Which orbitals give the best lower bound from a few operators: the π electrons of cyclopropenone

Cyclopropenone (C₃H₂O, SMILES O=C1C=C1, with its heavy atoms numbered from the left). Bond lengths in Å: O–C2 1.19; C2–C3, C2–C4 1.43; C3–C4 1.35. We keep 4 electrons in 4 delocalized RHF/6-31G* orbitals, named by their main parts, and freeze the other 24. Filled in the mean field: 1 = p(O) + p(C2) + p(C3) + p(C4), 2 = p(O) − p(C3) − p(C4). Empty: 3 = p(C3) − p(C4), 4 = p(O) − p(C2).

Let a_p and b_p remove an up and a down electron from orbital p, and E_pq = a_p†a_q + b_p†b_q. Then H = Σ h_pq E_pq + ½ Σ (pq|rs) (E_pq E_rs − δ_qr E_ps) is defined by these rounded integrals, with h_pq = h_qp and (pq|rs) = (qp|rs) = (rs|pq). Any others are set to zero. That can drop small repulsion integrals, apart from their mean field, which we add to h. With that and the rounding, this H is only a model of the active space. Energies are in millihartree.
h11 = −1632, h22 = −1428, h33 = −1032, h44 = −1203, h12 = −92, h14 = 56, h24 = −86
(11|11) = 426, (11|22) = 384, (11|33) = 316, (11|44) = 454, (22|22) = 388, (22|33) = 357, (22|44) = 384, (33|33) = 498, (33|44) = 318, (44|44) = 522
(12|12) = 140, (13|13) = 41, (14|14) = 100, (23|23) = 81, (24|24) = 79, (34|34) = 27
(11|12) = 62, (11|14) = −20, (11|24) = 46, (22|12) = 30, (22|14) = 31, (22|24) = 28, (33|12) = −112, (33|24) = −78, (44|12) = 62, (44|14) = −65, (44|24) = 44
(12|14) = 34, (12|24) = 97, (13|23) = −57, (13|34) = 31, (14|24) = 34, (23|34) = −45

E₀ is the lowest energy of this finite-basis H for 4 electrons with total spin 0. ⟨H⟩ is linear in the moments γ_pq = ⟨E_pq⟩ and Γ(pq|rs) = ⟨E_pq E_rs⟩ − δ_qr γ_ps, the spin-free one- and two-electron reduced density matrices (RDMs). As H is real, we can take the state to be real, with γ_pq = γ_qp and Γ(pq|rs) = Γ(rs|pq) = Γ(qp|sr). Minimizing ⟨H⟩ over all values of the moments that meet a chosen set of necessary conditions is a semidefinite program, and gives a lower bound (the variational 2-RDM method, or bootstrap).

Our operators are the excitations E_pq, the triplet excitations M_pq = √6 b_p†a_q, the singlet pairs S_pq = b_q a_p + b_p a_q, the triplet pairs T_pq = √6 a_q a_p, the hole pairs S† and T†, and c_p = √2 a_p and c†. The square roots only clear fractions. Averaging a state over all directions of its spin leaves γ and Γ unchanged, so we always do so, for trial states too. Then γ and Γ determine the averages of our operators' products. Normal ordering gives
⟨M_pq†M_rs⟩ = 3δ_pr γ_qs − Γ(qp|rs) − 2Γ(qs|rp)
⟨S_pq†S_rs⟩ = Γ(pr|qs) + Γ(ps|qr)
For holes, add 2δ_pq w_rs + 2δ_rs w_pq − δ_ps w_rq − δ_rq w_ps to each Γ(pq|rs), where w = δ − γ.

The N-representability conditions that we impose are:
- Sum rules, two for the number of electrons and one for the total spin: Σ γ_pp = 4, Σ_r Γ(pq|rr) = 3γ_pq and Σ_r Γ(pr|rq) = 0.
- Box bounds: 0 ≤ γ_pp ≤ 2, 0 ≤ Γ(pp|qq) ≤ 4, and any other γ is within ±1 and Γ within ±2.
- ⟨A†A⟩ ≥ 0 for each single operator A above.
- The square O†O has ⟨O†O⟩ ≥ 0 for every real combination O of the operators in a chosen basis, so that their moment matrix ⟨A†B⟩ is positive semidefinite. It has a block for each type of operator, and the constant 1 counts as type E. Complete blocks give the P (S, T), Q (S†, T†) and G (E, M) conditions.

This H is small enough to diagonalize, so we do that first. To make a trial state, we take the main kets of the exact lowest state, and optimize and round their amplitudes. This trial state, which we don't normalize, gives an upper bound. In its kets, pq creates the singlet pair a_p†b_q† + a_q†b_p†, and pp creates a_p†b_p†.
ψ = 100|11 22⟩ − 13|11 33⟩ − 9|22 44⟩ − 8|12 33⟩ − 7|11 44⟩ − 4|11 24⟩ + 4|12 44⟩ − 4|22 33⟩ + 2|33 44⟩ + |24 33⟩
Its energy is U ≈ −4088.308, and its correlation energy, counted from its first ket, is 38. The orbitals hold 1.97, 1.94, 0.06 and 0.03 electrons. By the gap we mean U minus the lower bound, and by a gain or loss a rise or fall of the lower bound. We also solve with complete blocks beforehand, and use that bound and E₀ to judge our progress and decide when to stop.

We start with these operators in the basis:
Complete blocks: S, T
The bound is then −4512.

A complete block is the same condition in any orbitals, but a few operators are not, and nor are the box bounds. We add up to 12 operators in these orbitals, and then start again in localized orbitals and atom-centred orbitals that span the same space. To set that budget, we made a first run in each set of orbitals, not shown here. Each could go past 12 operators while its gap was still large, but had to stop once it had 24 or more. They added 15, 12 and 12 respectively. We took the smallest number, but at least 12. At each step we look for single operators or small groups that would rule out the current minimizer, and shortlist them, mainly by cheap estimates that use ψ. We try each candidate by solving again, and keep the one that raises the bound most per operator. Those that we show or work through are picked afterwards: the winner, and a sample that favours large gains and violations. Choices are made before rounding, and ties or very near ties are broken arbitrarily. Gains, losses and computed bounds follow from the rounded gaps, so a very small gain or loss shows as zero. Moments, matrix entries, weights and other diagnostics are each rounded from unrounded values, so they can disagree in the last digits, or show as zero when small. Numbers are computed in floating point unless they are called proved. Proved bounds are rounded outwards, and the windows between them come from the printed numbers, as do percentages. By the minimizer we mean the optimal moments, taken near their analytic centre if they aren't unique.

The dual solution is a certificate: it writes ⟨H⟩ as the bound plus nonnegative terms, such as weighted squares. A term's slack is its value in ψ, so the slacks add up to the gap and show where the bound, or ψ, falls short. In a tight certificate, an operator's square can therefore have a large weight only if the operator nearly annihilates ψ. A certificate's split into squares isn't unique, so squares that we quote in different places can come from different splits. If a square averages to −v at the minimizer, forcing it up to zero should raise the bound by about kv²/2, where k is its stiffness. A new operator often gains more than that, since it allows other squares too. One extra solve gives the stiffness of every square: 1/k = gᵀ(∇²Φ)⁻¹g, where g is the gradient of that average with respect to the independent moments, and Φ = −μ Σ log det is the interior-point solver's barrier, summed over the blocks and scalar inequalities, at the central path's point with μ = gap/200. These estimates can be a poor guide, so we leave them out of a step's table, or its set of worked examples, if that has an estimate far above the gap.

Step 1. The gap is 424. We try 22 candidates, and show 7.
Slack in each block or other part of the certificate, leaving out any that rounds to zero: single operators 12, S 409, T 3.
The off-diagonal moments that lower the minimizer's energy most, relative to ψ, are Γ(12|12) = −1.88 (0.02 in ψ; coefficient 140 in ⟨H⟩, counting every term with this moment), Γ(11|12) = −1.23 (0.01 in ψ; coefficient 124 in ⟨H⟩), Γ(12|24) = −0.55 (−0.01 in ψ; coefficient 194 in ⟨H⟩) and Γ(12|42) = −0.47 (0.00 in ψ; coefficient 194 in ⟨H⟩).
add | lowest eigenvector of the enlarged matrix | eigenvalue −v | eigenvector's square in ψ | k | kv²/2 | gain
E11, E12 | E12 + 0.3 E11 | −0.30 | 0.38 | 380 | 17 | 14
E12, E21 | 0.7 E21 + 0.7 E12 | −1.8 | 0.08 | 330 | 535 | 243
E12, E21, E22 | 0.7 E21 + 0.7 E12 − 0.3 E22 | −2.3 | 0.37 | 140 | 370 | 274
M12, M21 | 0.7 M21 − 0.7 M12 | −5.4 | 0.16 | 40 | 583 | 243
S11†, S12† | 0.7 S12† + 0.7 S11† | −2.5 | 0.04 | 36 | 113 | 48
S11†, S22† | 0.7 S11† + 0.7 S22† | −3.7 | 0.11 | 140 | 958 | 255
S12†, S24† | 0.7 S12† + 0.7 S24† | −0.38 | 0.033 | 340 | 25 | 19
We keep S11† and S22†. Since S22† puts an electron into the nearly full orbital 2, it nearly annihilates ψ, and its square averages to only 0.084 there. The new certificate has S22† in the square of S11† + 0.41 S22†, with weight 90.

Step 2. The gap is 168.7. We try 22 candidates, and show 7.
Slack by part: single operators 6, S 153, S† 8, T 2.
Terms with most slack, taking at most one from each block: the square of S14 − 0.99 S24 − 0.57 S12 + 0.42 S22 + … with weight 52 has 99.
Off the diagonal, the energy is lowered most by Γ(11|12) = −0.91 (0.01 in ψ; coefficient 124 in ⟨H⟩), Γ(12|42) = −0.46 (0.00 in ψ; coefficient 194 in ⟨H⟩), Γ(12|24) = −0.40 (−0.01 in ψ; coefficient 194 in ⟨H⟩) and Γ(11|24) = −0.71 (−0.14 in ψ; coefficient 92 in ⟨H⟩).
add | eigenvector | −v | in ψ | k | kv²/2 | gain
E11, E21, E22 | 0.7 E21 − 0.5 E22 + 0.5 E11 | −1.0 | 0.07 | 130 | 65 | 30.2
E12, E24 | 0.7 E12 + 0.7 E24 | −0.35 | 0.036 | 470 | 29 | 40.9
M11, M12 | 0.7 M11 − 0.7 M12 | −2.6 | 0.05 | 40 | 135 | 36.5
M11, M12, M22 | 0.7 M12 − 0.5 M11 + 0.5 M22 | −3.8 | 0.08 | 23 | 166 | 38.5
S12† | 0.7 S12† + 0.5 S11† − 0.4 S22† | −2.3 | 0.04 | 68 | 180 | 43.4
S14† | 0.8 S14† + 0.6 S22† + 0.1 S11† | −0.63 | 0.052 | 250 | 50 | 48.1
S24† | 0.8 S24† − 0.5 S22† − 0.3 S11† | −0.12 | 0.091 | 82 | 0.6 | 1.9
We keep S14†. Since S14† puts an electron into the nearly full orbital 1, it nearly annihilates ψ, and its square averages to only 0.015 there. The new certificate has S14† in the square of S14† + 0.63 S22† + …, with weight 84.

Step 3. The gap is 120.6. We try 22 candidates, and show 6.
Slack by part: single operators 5, S 100, S† 11, T 5.
Terms with most slack: the square of S24 + 0.52 S12 − 0.2 S33 + 0.2 S11 + … with weight 101 has 70.
Off the diagonal, the energy is lowered most by Γ(12|24) = −0.57 (−0.01 in ψ; coefficient 194 in ⟨H⟩), Γ(11|12) = −0.82 (0.01 in ψ; coefficient 124 in ⟨H⟩) and Γ(12|33) = 0.31 (0.05 in ψ; coefficient −224 in ⟨H⟩).
add | eigenvector | −v | in ψ | k | kv²/2 | gain
E11, E21, E22 | 0.7 E21 − 0.5 E22 + 0.5 E11 | −1.0 | 0.07 | 100 | 50 | 18.6
E21, E24 | 0.8 E24 + 0.6 E21 | −0.18 | 0.032 | 79 | 1.3 | 0.6
M11, M12 | 0.7 M11 − 0.7 M12 | −2.5 | 0.05 | 48 | 150 | 29.4
M11, M21 | 0.7 M11 − 0.7 M21 | −1.9 | 0.13 | 21 | 38 | 19.7
S12† | 0.7 S12† + 0.6 S11† − 0.4 S22† + … | −2.1 | 0.04 | 63 | 139 | 59.4
S33† | 0.9 S11† + 0.4 S22† + 0.3 S33† + … | −0.23 | 0.16 | 320 | 8.5 | 10.8
We keep S12†. The new certificate has S12† in the square of S12† + 0.22 S14† + 0.18 S11† + 0.12 S22†, with weight 181, and its cross terms with S12† supply 81 of the coefficient 92 of Γ(11|24) in ⟨H⟩.

Step 4. The gap is 61.2. We try 22 candidates.
Slack by part: S 43, S† 16, T 2.
Terms with most slack: the square of S24 + S44 + 0.35 S11 − 0.33 S14 + … with weight 66 has 24; the square of S22† + 0.76 S11† + 0.38 S14† + 0.06 S12† with weight 52 has 9.
As a check, we then solve for each operator not yet in block S†, with these gains: S13† → 0.0; S23† → 0.0; S24† → 38.3; S33† → 18.0; S34† → 0.0; S44† → 16.6.
The best of these is also the best of our candidates. We keep S24†. The operator S24† + 2.3 S14† puts an electron into the combination of orbitals φ2 + 2.3φ1 (where φ_p is orbital p), which already holds 1.97 electrons. So its square averages to only 0.013 in ψ, against 0.051 for S24† alone. The new certificate has S24† in the square of S12† + 0.66 S24† + 0.43 S14† + 0.2 S11† + …, with weight 126, and its cross terms with S24† supply 168 of the coefficient 194 of Γ(12|24) in ⟨H⟩.

In tables, O combines the new operators, and perhaps some already in the basis, so that its square has a negative average at the minimizer.

Steps 5 to 9, showing only what we keep:
step | gap | add | O | ⟨O†O⟩ | in ψ | gain
5 | 22.86 | S33† | S11† + 0.9 S22† + 0.2 S33† | −0.18 | 0.10 | 11.26
6 | 11.60 | S44† | S11† + 0.7 S22† + 0.2 S44† + 0.1 S33† | −0.15 | 0.020 | 5.13
7 | 6.47 | S13†, S23† | S13† − 0.6 S23† | −0.029 | 0.0094 | 1.46
8 | 5.01 | M42, M44 | M44 + 0.06 M42 | −0.023 | 0.0027 | 1.16
9 | 3.85 | M41 | M44 + 0.04 M41 + 0.03 M42 | −0.0075 | 0.010 | 0.33

With 12 operators added, the bound is −4091.83 and the gap is 3.52.

The sum-of-squares certificate for the conditions that we chose, rounded to rational numbers and verified in exact arithmetic, proves E₀ ≥ −4091.83. These are some of its main squares:
weight | operator | slack
156 | S44 + 0.19 S24 − 0.15 S14 + 0.11 S11 + … | 0.42
92 | S33 − 0.23 S24 − 0.17 S12 + 0.15 S14 + … | 0.09
51 | S11† + 0.68 S22† + 0.2 S24† + 0.15 S44† + … | 0.20
To see why S44 and S11 go together, note that S44|22 44⟩ = S11|11 22⟩. These kets have amplitudes −9 and 100 in ψ, so they cancel in S44 + 0.09 S11. Its square averages to 0.031 in ψ, against 0.063 for S44 alone.

With the trial state, we have proved −4091.83 ≤ E₀ ≤ −4088.30, a window of 3.53, or 9.3% of ψ's correlation energy. Our earlier diagonalization gave E₀ ≈ −4088.65, so the lower bound is off by 3.18 and the upper by 0.35.

Now take localized orbitals. In terms of the first set of orbitals χ, they are:
1 = π(O–C2) ≈ 0.71χ1 + 0.71χ2
2 = π(C2–C3–C4) ≈ 0.71χ1 − 0.71χ2
3 = π*(C3–C4) ≈ χ3
4 = π*(O–C2) ≈ χ4
The integrals are rounded afresh, so E₀ may change a little:
h11 = −1622, h22 = −1438, h33 = −1032, h44 = −1203, h12 = −102, h14 = −22, h24 = 100
(11|11) = 627, (11|22) = 256, (11|33) = 225, (11|44) = 481, (22|22) = 443, (22|33) = 449, (22|44) = 357, (33|33) = 498, (33|44) = 318, (44|44) = 522
(12|12) = 12, (13|13) = 4, (14|14) = 124, (23|23) = 118, (24|24) = 56, (34|34) = 27
(11|12) = 27, (11|14) = 122, (11|24) = −67, (22|12) = −7, (22|14) = −63, (22|24) = 22, (33|12) = −21, (33|14) = −55, (33|24) = 55, (44|12) = 35, (44|14) = −14, (44|24) = −77
(12|14) = −11, (12|24) = −25, (13|23) = −20, (13|34) = −10, (14|24) = 11, (23|34) = 54

As before, we first diagonalize H, solve with complete blocks, and make a trial state:
ψ = 200|11 22⟩ − 33|11 33⟩ − 25|22 44⟩ − 9|12 33⟩ − 7|11 44⟩ − 7|14 22⟩ + 4|11 24⟩ + 4|33 44⟩ − 2|24 33⟩ + |14 33⟩
Its energy is U ≈ −4088.464, and its correlation energy, counted from its first ket, is 38. The orbitals hold 1.96, 1.94, 0.06 and 0.04 electrons.

With the same starting basis, the bound is −4284.9.

Step 1. The gap is 196.4. We try 22 candidates, and show 9.
Slack by part: single operators 9, S 170, T 17.
Terms with most slack: the square of S24 − 0.67 S12 + 0.27 S22 + 0.09 S14 + … with weight 96 has 128.
Off the diagonal, the energy is lowered most by Γ(11|24) = 0.93 (0.07 in ψ; coefficient −134 in ⟨H⟩), Γ(11|14) = −0.42 (−0.07 in ψ; coefficient 244 in ⟨H⟩), Γ(11|12) = −1.18 (0.02 in ψ; coefficient 54 in ⟨H⟩) and Γ(14|22) = 0.29 (−0.12 in ψ; coefficient −126 in ⟨H⟩).
add | eigenvector | −v | in ψ | k | kv²/2 | gain
1, E21, E22 | 0.7 E21 − 0.4 E22 + 0.5 | −0.52 | 0.17 | 370 | 50 | 43.0
E11, E12, E21 | 0.7 E12 + 0.7 E21 + 0.3 E11 | −2.0 | 0.37 | 11 | 22 | 15.3
E14, E21, E22 | 0.8 E21 + 0.5 E14 − 0.3 E22 | −0.41 | 0.37 | 160 | 13 | 17.5
M11, M12 | 0.7 M12 − 0.7 M11 | −3.4 | 0.06 | 17 | 98 | 51.1
M11, M21 | 0.7 M21 − 0.7 M11 | −3.3 | 0.14 | 16 | 87 | 43.9
M12, M21 | 0.7 M12 − 0.7 M21 | −5.1 | 0.16 | 1.4 | 18 | 13.1
M12, M22 | 0.7 M12 + 0.7 M22 | −3.2 | 0.05 | 17 | 87 | 55.0
S11†, S14† | 0.7 S11† + 0.7 S14† | −0.77 | 0.018 | 240 | 71 | 64.1
S11†, S22† | 0.7 S11† + 0.7 S22† | −3.5 | 0.10 | 3.0 | 18 | 13.7
We keep S11† and S14†.

Step 2. The gap is 132.3. We try 22 candidates, and show 10.
Terms with most slack: the square of S12 − 0.85 S24 − 0.64 S22 − 0.35 S14 + … with weight 23 has 84.
(a) The minimizer has Γ(11|12) = −1.30 (0.02 in ψ; coefficient 54 in ⟨H⟩), γ11 = 1.91, γ12 = 0.02, γ22 = 1.98, Γ(11|11) = 1.83, Γ(11|22) = 3.80 and Γ(12|21) = −1.89. For O = S11† + S12†,
⟨O†O⟩ = [4 − 4γ11 + 2Γ(11|11)] + [2 − γ11 − γ22 + Γ(11|22) + Γ(12|21)] + 2[2Γ(11|12) − 2γ12] = 0.02 + 0.02 − 5.28 = −5.24, against 0.07 in ψ.
Adding S12† would give the enlarged matrix the lowest eigenvalue −2.6, whose eigenvector's square has stiffness 74, which suggests a gain of 250, except that a gain can't exceed the gap. It gains 85.6.
(b) The minimizer has Γ(12|12) = −1.80 (0.01 in ψ; coefficient 12 in ⟨H⟩) and Γ(22|22) = 1.98. For O = S11† + S22†,
⟨O†O⟩ = [4 − 4γ11 + 2Γ(11|11)] + [4 − 4γ22 + 2Γ(22|22)] + 4Γ(12|12) = 0.02 + 0.04 − 7.20 = −7.14, against 0.20 in ψ.
Adding S22† would give eigenvalue −3.6 and stiffness 4.1, so we expect 27. It gains 38.3.
(c) The minimizer has Γ(12|22) = 1.36 (0.00 in ψ; coefficient −14 in ⟨H⟩). For O = M12 + M22,
⟨O†O⟩ = [3γ22 − 2Γ(11|22) − Γ(12|21)] + [3γ22 − 3Γ(22|22)] − 6Γ(12|22) = 0.23 + 0.00 − 8.16 = −7.93, against 0.10 in ψ.
Adding M12 and M22 would give eigenvalue −4.0 and stiffness 30, so we expect 240, except that a gain can't exceed the gap. They gain 73.9.
Gains from other candidates: the constant, E11 and E21 → 69.2; E12 and E21 → 15.0; E12, E21 and E22 → 32.6; E21 and E22 → 31.8; M11 and M12 → 66.9; M12 and M24 → 30.6; S24† → 4.5.
We keep S12†, which puts a singlet pair into π(O–C2) and π(C2–C3–C4).

Step 3. The gap is 46.7. We try 23 candidates, and show 12.
Slack by part: single operators 7.9, S 33.0, S† 4.1, T 1.7.
Terms with most slack: the square of S44 + 0.88 S33 − 0.75 S14 + 0.5 S22 + … with weight 35 has 17; the square of M21 with weight 47 has 8.
(a) The minimizer has Γ(12|14) = −0.15 (0.01 in ψ; coefficient −22 in ⟨H⟩) and Γ(11|11) = 1.66 (1.96 in ψ). For A = S24† and B = S11†,
⟨A†A⟩ = 2 − γ22 − γ44 + Γ(22|44) + Γ(24|42) = 0.00
⟨A†B⟩ = 2Γ(12|14) = −0.30, ⟨B†B⟩ = 4 − 4γ11 + 2Γ(11|11) = 0.12
So O = A + 0.8B has ⟨O†O⟩ = −0.40, against 0.12 in ψ.
Adding S24† would give eigenvalue −0.35 and stiffness 150, so we expect 9.2. It gains 20.1.
(b) The minimizer has Γ(12|42) = 0.29 (0.00 in ψ; coefficient −50 in ⟨H⟩), γ22 = 1.91, γ44 = 0.20, Γ(11|22) = 3.52, Γ(12|21) = −1.63, Γ(22|44) = 0.30 and Γ(24|42) = −0.20. For O = M24 + 0.9 M12,
⟨O†O⟩ = [3γ44 − 2Γ(22|44) − Γ(24|42)] + 0.81[3γ22 − 2Γ(11|22) − Γ(12|21)] − 5.4Γ(12|42) = 0.20 + 0.26 − 1.57 = −1.11, against 0.10 in ψ.
Adding M12 and M24 would give eigenvalue −0.64 and stiffness 70, so we expect 14. They gain 10.2.
Gains from other candidates: E12, E21 and E24 → 9.3; E12 and E24 → 9.2; E14 and E24 → 2.1; M12 and M21 → 0.4; M12, M21 and M24 → 17.0; M14 and M21 → 2.2; M21 and M42 → 6.0; M21 and M44 → 4.4; M22 and M24 → 5.2; S22† → 13.6.
We keep S24†, which puts a singlet pair into π(C2–C3–C4) and π*(O–C2).

Step 4. The gap is 26.61. We try 22 candidates, and show 10.
Terms with most slack: the square of S44 − 0.81 S14 + 0.37 S33 + 0.24 S22 + … with weight 76 has 12; the square of S11† + 0.43 S14† + 0.23 S12† − 0.07 S24† with weight 113 has 5.
Off the diagonal, the energy is lowered most by Γ(14|22) = 0.04 (−0.12 in ψ; coefficient −126 in ⟨H⟩), Γ(14|14) = −0.38 (−0.24 in ψ; coefficient 124 in ⟨H⟩) and Γ(11|24) = 0.16 (0.07 in ψ; coefficient −134 in ⟨H⟩).
add | eigenvector | −v | in ψ | k | kv²/2 | gain
E12, E21, E33 | 0.7 E21 + 0.7 E12 − 0.2 E33 | −0.11 | 0.047 | 1.1 | 0.01 | 0.01
E12, E24 | 0.8 E24 − 0.5 E12 | −0.11 | 0.017 | 620 | 3.8 | 2.79
M12, M21 | 0.7 M21 − 0.7 M12 | −0.70 | 0.16 | 0.12 | 0.03 | 0.03
M12, M24 | 0.7 M12 + 0.7 M24 | −0.44 | 0.061 | 95 | 9.2 | 4.79
M12, M44 | 0.9 M44 + 0.4 M12 | −0.017 | 0.027 | 800 | 0.12 | 0.26
M21, M24 | 0.9 M21 + 0.5 M24 | −0.057 | 0.12 | 220 | 0.36 | 0.31
M21, M33 | 0.7 M21 − 0.7 M33 | −0.028 | 0.082 | 180 | 0.07 | 0.06
M22, M44 | M44 − 0.3 M22 | −0.017 | 0.012 | 850 | 0.12 | 0.25
S22† | 0.7 S22† + 0.6 S11† − 0.4 S14† + 0.1 S24† + … | −0.54 | 0.10 | 0.40 | 0.06 | 6.02
S44† | 0.9 S11† + 0.2 S12† + 0.2 S44† + 0.1 S14† + … | −0.14 | 0.023 | 300 | 2.9 | 6.74
We keep S44†, which puts a singlet pair into π*(O–C2). Note that S11†|22 44⟩ = S44†|11 22⟩. These kets have amplitudes −25 and 200 in ψ, so they cancel in S11† + 0.12 S44†. Its square averages to 0.0011 in ψ, against 0.062 for S11† alone. The new certificate has S44† in the square of S11† + 0.45 S12† − 0.37 S24† + 0.1 S44† + …, with weight 90, and its cross terms with S44† supply 36 of the coefficient 124 of Γ(14|14) in ⟨H⟩.

Steps 5 to 9, showing only what we keep:
step | gap | add | O | ⟨O†O⟩ | in ψ | gain
5 | 19.87 | S22† | S11† + S22† | −6.9 | 0.20 | 9.72
6 | 10.15 | S33† | S22† + 0.2 S33† | −0.091 | 0.010 | 5.62
7 | 4.53 | M21, M22 | M22 − 0.4 M21 | −0.022 | 0.0071 | 1.16
8 | 3.37 | M42 | M22 − 0.3 M21 + 0.04 M42 | −0.0081 | 0.0038 | 0.34
9 | 3.03 | M14, M44 | M22 − 0.9 M44 − 0.5 M14 | −0.077 | 0.030 | 0.61

With 12 operators added, the bound is −4090.887 and the gap is 2.423.

The sum-of-squares certificate for the conditions that we chose, rounded to rational numbers and verified in exact arithmetic, proves E₀ ≥ −4090.888. These are some of its main squares:
weight | operator | slack
132 | S22† − 0.31 S12† + 0.18 S33† + 0.07 S24† + … | 0.16
117 | S44 − 0.38 S24 + 0.22 S14 + 0.14 S11 + … | 1.12
89 | S11† + 0.4 S12† − 0.22 S24† + 0.14 S44† + … | 0.15
Note that S22†|11 33⟩ = S33†|11 22⟩. These kets have amplitudes −33 and 200 in ψ, so they cancel in S22† + 0.17 S33†. Its square averages to 0.0050 in ψ, against 0.11 for S22† alone.

With the trial state, we have proved −4090.888 ≤ E₀ ≤ −4088.464, a window of 2.424, or 6.4% of ψ's correlation energy. Our earlier diagonalization gave E₀ ≈ −4088.656, so the lower bound is off by 2.232 and the upper by 0.192.

Now take atom-centred orbitals. In terms of the first set of orbitals χ, they are:
1 = p(O) ≈ 0.60χ1 + 0.64χ2 + 0.48χ4
2 = p(C2) ≈ 0.61χ1 − 0.79χ4
3 = p(C3) ≈ 0.37χ1 − 0.54χ2 + 0.71χ3 + 0.27χ4
4 = p(C4) ≈ 0.37χ1 − 0.54χ2 − 0.71χ3 + 0.27χ4
The integrals are rounded afresh, so E₀ may change a little:
h11 = −1539, h22 = −1419, h33 = −1170, h44 = −1170, h12 = −166, h13 = 16, h14 = 16, h23 = −107, h24 = −107, h34 = −137
(11|11) = 811, (11|22) = 387, (11|33) = 202, (11|44) = 202, (22|22) = 664, (22|33) = 320, (22|44) = 320, (33|33) = 627, (33|44) = 334, (44|44) = 627
(12|12) = 7, (23|23) = 4, (24|24) = 4, (34|34) = 5
(11|12) = −9, (11|13) = 8, (11|14) = 8, (11|23) = −8, (11|24) = −8, (11|34) = 2, (22|12) = −7, (22|13) = −2, (22|14) = −2, (22|23) = −4, (22|24) = −4, (22|34) = 4, (33|12) = −8, (33|13) = 7, (33|24) = 5, (33|34) = −6, (44|12) = −8, (44|14) = 7, (44|23) = 5, (44|34) = −6

As before, we first diagonalize H, solve with complete blocks, and make a trial state:
ψ = 50|11 34⟩ + 40|12 34⟩ + 34|11 33⟩ + 34|11 44⟩ + 29|11 23⟩ + 29|11 24⟩ + 26|12 33⟩ + 26|12 44⟩ − 20|13 22⟩ − 20|14 22⟩ + 15|22 34⟩ + 14|11 22⟩ + 10|22 33⟩ + 10|22 44⟩
Its energy is U ≈ −4087.545, and its correlation energy, counted from the determinant of its most occupied natural orbitals, is 40. The orbitals hold 1.46, 0.78, 0.88 and 0.88 electrons.

With the same starting basis, the bound is −4421.

Step 1. The gap is 333. We try 22 candidates, and show 9.
Slack by part: single operators 133, S 195, T 5.
Terms with most slack: the square of S11 + 0.14 S23 + 0.14 S24 + 0.07 S22 + … with weight 77 has 158; the square of S12† with weight 143 has 117.
Off the diagonal, the energy is lowered most by γ12 = 0.97 (0.78 in ψ; coefficient −332 in ⟨H⟩), γ34 = 0.97 (0.82 in ψ; coefficient −274 in ⟨H⟩) and Γ(12|33) = 1.44 (0.73 in ψ; coefficient −16 in ⟨H⟩).
add | O | ⟨O†O⟩ | in ψ | gain
E12, E21, E34 | E34 − 0.7 E12 − 0.7 E21 | −2.2 | 1.0 | 133
M13, M14, M24 | M24 + 0.7 M13 + 0.7 M14 | −8.0 | 0.20 | 218
M13, M23 | M13 + M23 | −5.7 | 0.28 | 198
M14, M24 | M14 + M24 | −5.7 | 0.28 | 198
M32, M41 | M32 + M41 | −5.4 | 1.9 | 135
M32, M42 | M32 + M42 | −5.3 | 0.66 | 137
S11†, S12† | S11† + S12† | −4.0 | 0.32 | 239
S11†, S12†, S22† | S12† + 0.8 S11† + 0.7 S22† | −5.9 | 0.03 | 298
S12†, S22† | S12† + S22† | −3.6 | 0.06 | 178
We keep S11† and S12†. Note that S11†|22 34⟩ = −S12†|12 34⟩. These kets have amplitudes 15 and 40 in ψ, so they cancel in S11† + 0.38 S12†. Its square averages to less than 0.0001 in ψ, against 0.12 for S11† alone. The new certificate has S12† in the square of S11† + 0.5 S12†, with weight 137, and its cross terms with S12† supply −272 of the coefficient −332 of γ12 in ⟨H⟩.

Step 2. The gap is 93.5. We try 22 candidates, and show 7.
Slack by part: single operators 10, S 73, S† 2, T 9.
Terms with most slack: the square of S22 + 0.35 S12 + 0.29 S33 + 0.29 S44 + … with weight 57 has 31; the square of S22† with weight 7.9 has 10.
Off the diagonal, the energy is lowered most by γ23 = 0.41 (0.37 in ψ; coefficient −214 in ⟨H⟩) and γ24 = 0.41 (0.37 in ψ; coefficient −214 in ⟨H⟩).
add | eigenvector | −v | in ψ | k | kv²/2 | gain
M12, M31, M41 | 0.6 M12 − 0.6 M31 − 0.6 M41 | −1.7 | 0.27 | 32 | 46 | 19.9
M12, M32, M42 | 0.6 M32 + 0.6 M42 − 0.5 M12 | −2.2 | 0.08 | 39 | 94 | 47.5
M13, M24 | 0.7 M24 + 0.7 M13 | −0.82 | 0.24 | 62 | 21 | 14.0
M14, M23 | 0.7 M23 + 0.7 M14 | −0.82 | 0.24 | 62 | 21 | 14.0
M32, M42 | 0.7 M32 + 0.7 M42 | −1.0 | 0.33 | 87 | 44 | 33.3
S13† | 0.9 S11† − 0.4 S13† + 0.2 S12† | −0.15 | 0.052 | 68 | 0.8 | 1.6
S22† | 0.7 S22† + 0.6 S12† + 0.2 S11† | −1.3 | 0.13 | 82 | 69 | 58.7
We keep S22†, which puts a singlet pair into p(C2). The operator S22† + 1.5 S12† puts an electron into the bonding combination of p(C2) and p(O), φ2 + 1.5φ1, which already holds 1.97 electrons. So its square averages to only 0.045 in ψ, against 1.3 for S22† alone. The new certificate has S22† in the square of S22† + 0.98 S12† − 0.4 S11†, with weight 43, and its cross terms with S22† supply −170 of the coefficient −332 of γ12 in ⟨H⟩.

Steps 3 to 5, showing only what we keep:
step | gap | add | O | ⟨O†O⟩ | in ψ | gain
3 | 34.8 | S33†, S34†, S44† | S11† + S34† + 0.8 S33† + 0.8 S44† | −2.8 | 0.42 | 16.2
4 | 18.57 | S23†, S24† | S11† + 0.5 S23† + 0.5 S24† | −0.26 | 0.028 | 9.66
5 | 8.91 | M11, M22, M23, M24 | M11 + M22 − 0.3 M23 − 0.3 M24 | −0.12 | 0.008 | 3.37

With 12 operators added, the bound is −4093.09 and the gap is 5.54.

The sum-of-squares certificate for the conditions that we chose, rounded to rational numbers and verified in exact arithmetic, proves E₀ ≥ −4093.09. These are some of its main squares:
weight | operator | slack
77 | S12 − 0.66 S22 − 0.58 S11 + 0.1 S34 + … | 1.8
56 | S12† + 0.94 S22† − 0.16 S34† − 0.11 S33† + … | 0.5
37 | M11 + 0.98 M22 − 0.36 M23 − 0.36 M24 | 0.3

With the trial state, we have proved −4093.09 ≤ E₀ ≤ −4087.54, a window of 5.55, or 14% of ψ's correlation energy. Our earlier diagonalization gave E₀ ≈ −4087.73, so the lower bound is off by 5.36 and the upper by 0.19.

Each set of orbitals has its own trial state, and complete blocks would leave them gaps of 1.525, 1.400 and 1.428. So to compare them, we give how far each gap is above that:
operators added, at most | delocalized orbitals | localized orbitals | atom-centred orbitals
0 | 422 | 195.0 | 332
2 | 167.2 | 130.9 | 92.1
5 | 21.33 | 18.47 | 33.4
7 | 4.94 | 3.13 | 17.14
10 | 3.48 | 1.63 | 7.48
12 | 1.99 | 1.023 | 4.11